Heat-bath dynamics of sequences of 4 letters with forbidden neighbours

Each site of an infinite chain holds one of a, b, c, d. There may be no string bd, ca, cb or dd. All allowed configurations have equal weight. At rate 1 each site is redrawn given all the others. Bound the generator's gap Δ in equilibrium.

All bounds are rounded outwards (lower ones down, upper ones up). The percentage width comes from the printed bounds, as does the percentage after “at least”, which is rounded down.

Minus the generator is H = Σhᵢ, with projectors hᵢ = 1 − (conditional average over site i). In each context, with a dot for that site, the odds of a:b:c:d are
1:1:0:1 in a·a a·b
1:1:1:1 in a·c
1:0:1:0 in a·d b·d d·d
1:1:0:0 in b·a b·b d·a d·b
1:1:1:0 in b·c d·c
0:0:1:1 in c·c
Elsewhere its value is forced.
The moves connect all fillings of 4 or more sites, so only constants are invariant.

Path coupling gives Δ ≥ κ if a one-site difference between two copies always heals faster, by κ, than it spreads. The same update rule extends to forbidden configurations, so the copies may pass through those. The difference heals at rate 1, and spreads at the total variation by which it shifts a neighbour's law. When the site beyond is a, b, c, d, that is:
difference | left | right | worst total
a/b | 0, 0, 0, 0 | 1/3, 1/3, 1/4, 0 | 1/3
a/c | 1/4, 1/3, 1/2, 1/3 | 2/3, 2/3, 1/2, 1/2 | 7/6
a/d | 2/3, 1/2, 1, 1/2 | 1/3, 1/3, 1/4, 0 | 4/3
b/c | 1/4, 1/3, 1/2, 1/3 | 1, 1, 2/3, 1/2 | 3/2
b/d | 2/3, 1/2, 1, 1/2 | 0, 0, 0, 0 | 1
c/d | 1/2, 1/3, 1/2, 1/3 | 1, 1, 2/3, 1/2 | 3/2
So κ = 1 − 3/2 = −1/2, which fails.

H² is H plus anticommutators, and only nearby ones can be negative. They obey {hᵢ,hⱼ} ≥ −c(hᵢ + hⱼ), with c the largest canonical correlation below 1 between the two sites, given the rest. The leading cases, one for each nonzero value:
context | joint weights | c²
a··a | [[1,1,0,1], [1,1,0,0], [0,0,0,1], [1,1,0,0]] | 5/9
a··c | [[1,1,1,1], [1,1,1,0], [0,0,1,1], [1,1,1,0]] | 144x² − 49x + 1 = 0, x = (49 + 5√73)/288
a··d | [[1,0,1,0], [1,0,1,0], [0,0,1,0], [1,0,1,0]] | 1/8
b··a | [[1,1,0,1], [1,1,0,0], [0,0,0,1], [0,0,0,0]] | 1/2
b··c | [[1,1,1,1], [1,1,1,0], [0,0,1,1], [0,0,0,0]] | 144x² − 46x + 1 = 0, x = (23 + √385)/144
b··d | [[1,0,1,0], [1,0,1,0], [0,0,1,0], [0,0,0,0]] | 1/6
c··c | [[0,0,0,0], [0,0,0,0], [0,0,1,1], [1,1,1,0]] | 7/12
c··d | [[0,0,0,0], [0,0,0,0], [0,0,1,0], [1,0,1,0]] | 1²/(1·2·1·2) = 1/4
So c ≤ 0.764: H² ≥ (1 − 2c)H has coefficient −0.528 and fails.

The transfer matrix on a, b, c, d is [[1,1,1,1], [1,1,1,0], [0,0,1,1], [1,1,1,0]]. From x(x³ − 3x² + 1) = 0 its top eigenvalue is 2.879, with left vector (1, 1, 1.532, 0.8794) and right (1, 0.7422, 0.3949, 0.7422). Unrounded, these give P(aa) = 0.116, P(ab) = 0.0859, P(ac) = 0.0457, P(ad) = 0.0859, P(ba) = 0.116, P(bb) = 0.0859, P(bc) = 0.0457, P(cc) = 0.0700, P(cd) = 0.132, P(da) = 0.102, P(db) = 0.0756, P(dc) = 0.0402, which add up to 1 before rounding.

Upper bounds. A test function Σₓe^(ikx)uₓ gives Δ ≤ f/S, its Dirichlet form over its variance, per site. Below, [w] is 1 where the string w occurs and 0 elsewhere. For u = [d] at k = π, f sums probability × rate × |change|² over one direction of each move that contributes: a(d→a)a 0.04020 × 1/3 × 1; a(d→a)b 0.02984 × 1/3 × 1; a(d→a)c 0.01588 × 1/4 × 1; a(d→b)a 0.04020 × 1/3 × 1; a(d→b)b 0.02984 × 1/3 × 1; a(d→b)c 0.01588 × 1/4 × 1; a(d→c)c 0.01588 × 1/4 × 1; c(d→c)c 0.02433 × 1/2 × 1. S is the Fourier sum of the covariances at all distances, and both come from unrounded values. The best few distinct bounds from each length of string, with k the best multiple of π/2 or π/3 for each u:
u | mean | covariance at distance 0, 1, … | k | S | f | Δ ≤
[c] | 0.202 | 0.161, 0.0294, 0.00797 | 0 | 0.240 | 0.0869 | 0.363
[d] | 0.218 | 0.170, −0.0473, 0.00515 | π | 0.279 | 0.0708 | 0.254
[b] − [c] | 0.0457 | 0.447, 0.108, 0.0129 | 0 | 0.701 | 0.259 | 0.370
[c] − [d] | −0.0159 | 0.419, −0.102, 0.0133 | π | 0.658 | 0.190 | 0.289
[cd] | 0.132 | 0.114, −0.0173, −0.00145 | π | 0.1475 | 0.05513 | 0.374
[da] | 0.102 | 0.0914, −0.0104, 0.00192 | π | 0.11983 | 0.080032 | 0.668
Optimizing u on 2, 3, 4, 5 sites (8, 23, 66, 190 parameters, 0.2 s) gives Δ ≤ 0.157, 0.128, 0.124, 0.124 at k = π.

Lower bounds. Let εₘ be the least nonzero level of m consecutive terms with the worst fixed boundary. Terms more than 1 apart commute, so their products are ≥ 0, and ‖h‖ ≤ 1. Squaring the block and adding its translates, as Knabe did, then gives Δ ≥ (mεₘ − 1)/(m − 1), which no length below makes positive. A semidefinite program also finds a γ for which H² − γH splits into positive m-term pieces and positive distant products, so Δ ≥ γ.
m | largest matrix | εₘ ≥ | that boundary | unknowns in the program | γ | seconds
2 | 12 | 0.2362 | c…c | 26 | fails (≈ −0.30) | 0.06
3 | 35 | 0.0899 | c…c | 310 | 0.0474 | 0.3
4 | 101 | 0.0228 | c…a | 2858 | 0.0975 | 9
5 | 291 | 0.0312 | c…a | – | not run | 0.3

So 0.0975 ≤ Δ ≤ 0.124, a width of 21% of the upper bound. The level ε₅ ≤ 0.0313, with 17, 38, 30, 13, 2% of its energy on successive terms (averaged over its degenerate states), lies at least 67% below Δ: the ends put it inside the bulk gap.